Ground-state energy of soft matter in 4 dimensions with the flat-topped repulsion exp(−(r/1.2)⁴)

Identical classical particles lie in 4 dimensions at mean density 1, with the pair energy v(r) = exp(−(r/1.2)⁴). They may coincide. Bound e₀, the infimum of the energy per particle e over all periodic configurations, with any cell and any number of particles in it.

Bounds are rounded outwards (lower ones down, upper ones up). Unless stated otherwise, gaps come from the printed bounds, and shares of the gap are rounded so that they add up.

Poisson summation gives, for any smooth and rapidly falling radial h,
e = [ĥ(0) − h(0)]/2 + ½ Σ n (v − h)(r) + ½ Σ m ĥ(k),
where n is the mean number of partners at distance r, m ≥ 0 is the Bragg intensity at |k| > 0 (1 for each reciprocal vector of a lattice), and transforms use exp(−2πik·x). The first term is Cohn and Kumar's bound if h ≤ v and ĥ ≥ 0. Numerically v̂(0) = 10.23, and v̂ dips to −0.21 at k = 0.80, so h = v isn't allowed. The D₄ crystal has its first Bragg shell at 1.189, and putting that at the dip would take (1.189/0.80)⁴ = 4.9 particles per site.

The best trial crystal from a wider scan, and four of its rivals, with each pair on a site costing v(0) = 1. Both v and e use the unrounded r, and e covers all shells, with the tail bounded.
crystal | per site | first three r (n) on other sites | v(r) | e, at most
D₄ | 5 | 1.778 (120), 2.515 (120), 3.08 (480) | 0.00805, 4.2×10⁻⁹, <10⁻¹² | 2.4828
D₄ | 4 | 1.682 (96), 2.378 (96), 2.913 (384) | 0.0211, 1.99×10⁻⁷, <10⁻¹² | 2.514
A₄ | 5 | 1.729 (100), 2.446 (150), 2.995 (300) | 0.0134, 3.2×10⁻⁸, <10⁻¹² | 2.670
D₄ | 6 | 1.861 (144), 2.632 (144), 3.224 (576) | 0.00307, 8.8×10⁻¹¹, <10⁻¹² | 2.721
A₄ | 4 | 1.636 (80), 2.313 (120), 2.833 (240) | 0.0317, 1.01×10⁻⁶, <10⁻¹² | 2.769
Thick alternating slabs of two crystals do better: D₄ with 5 per site (volume 0.96 per particle, e ≤ 2.5856) and D₄ with 4 per site (volume 1.08 per particle, e ≤ 2.2442). The lever rule gives them 2/3 and 1/3 of the particles, so e₀ ≤ 2.4718.

A certificate of degree 3. With x = 0.5πr² and y = πk²/0.5, the transform takes x, x², x³ times e⁻ˣ to 2 − y, 6 − 6y + y², 24 − 36y + 12y² − y³ times 0.5^(−2) e⁻ʸ. So
h = (0.998 + 0.105x + 0.193x² − 0.0419x³) e⁻ˣ has
ĥ = 0.5^(−2) (1.3604 + 0.2454y − 0.3098y² + 0.0419y³) e⁻ʸ.
Interval arithmetic proves h ≤ v and ĥ ≥ 0. It's nearly tight at r = 0 (v = 1.000, h = 0.9980), r = 1.78 (v = 0.007897, h = 0.007832) and k = 0.85 (ĥ = 0.00042). With ĥ(0) = 5.4416 it gives e₀ ≥ 2.22.

Higher degrees, verified in the same way, with the best of five widths. Gaps are relative to the upper bound. The shells (uncertified) are the first with a weight over 0.001 in the relaxed optimum, the cheapest n, m ≥ 0 that obey Poisson's formula to that degree. No configuration need have them.
degree | x/πr² | r (n) | k (m) | lower bound | gap | seconds (for that width)
3 | 0.5 | 0 (3.4), 1.78 (135) | 0.848 (30.6) | 2.235 | 9.6% | 0.03
7 | 0.5 | 0 (3.48), 1.756 (121), 2.827 (465) | 0.829 (26.9), 1.334 (102) | 2.356 | 4.7% | 0.04
15 | 0.5 | 0 (3.48), 1.752 (119), 2.755 (347) | 0.828 (26.5), 1.301 (77.3) | 2.3729 | 4.0% | 0.07
27 | 0.6 | 0 (3.48), 1.752 (118), 2.75 (340) | 0.828 (26.4), 1.299 (75.8) | 2.3736 | 4.0% | 0.2
41 | 1 | 0 (3.48), 1.751 (118), 2.751 (339) | 0.827 (26.4), 1.299 (75.7) | 2.3736 | 4.0% | 0.3
So 2.3736 ≤ e₀ ≤ 2.4718.

The gap, from unrounded values, shell by shell in the best trial state (within a slab, m is multiplied by its density):
crystal, per site | shell | n or m | share of gap
D₄, 5 | r = 0 | 4 | under 0.1%
D₄, 5 | r = 1.76 | 120 | 0.6%
D₄, 5 | k = 0.803 | 25 | 10.7%
D₄, 5 | k = 1.136 | 25 | 25.7%
D₄, 4 | r = 0 | 3 | under 0.1%
D₄, 4 | r = 1.714 | 96 | 5.0%
D₄, 4 | k = 0.825 | 22.2 | 0.1%
D₄, 4 | k = 1.167 | 22.2 | 6.8%
The density difference between the slabs, which is intensity near k = 0, supplies 9.0%. Farther shells supply 42.1%.

The last h also proves e₀ ≥ 2.8736ρ − 0.5 at every density ρ. If no two particles are closer than r₀, h ≤ v is only needed beyond it, and degree 41 gives e ≥ 2.3948 for r₀ = 0.1, e ≥ 2.4598 for r₀ = 0.2 and e ≥ 2.579 for r₀ = 0.3. So no configuration that keeps all particles 0.3 apart can reach e₀.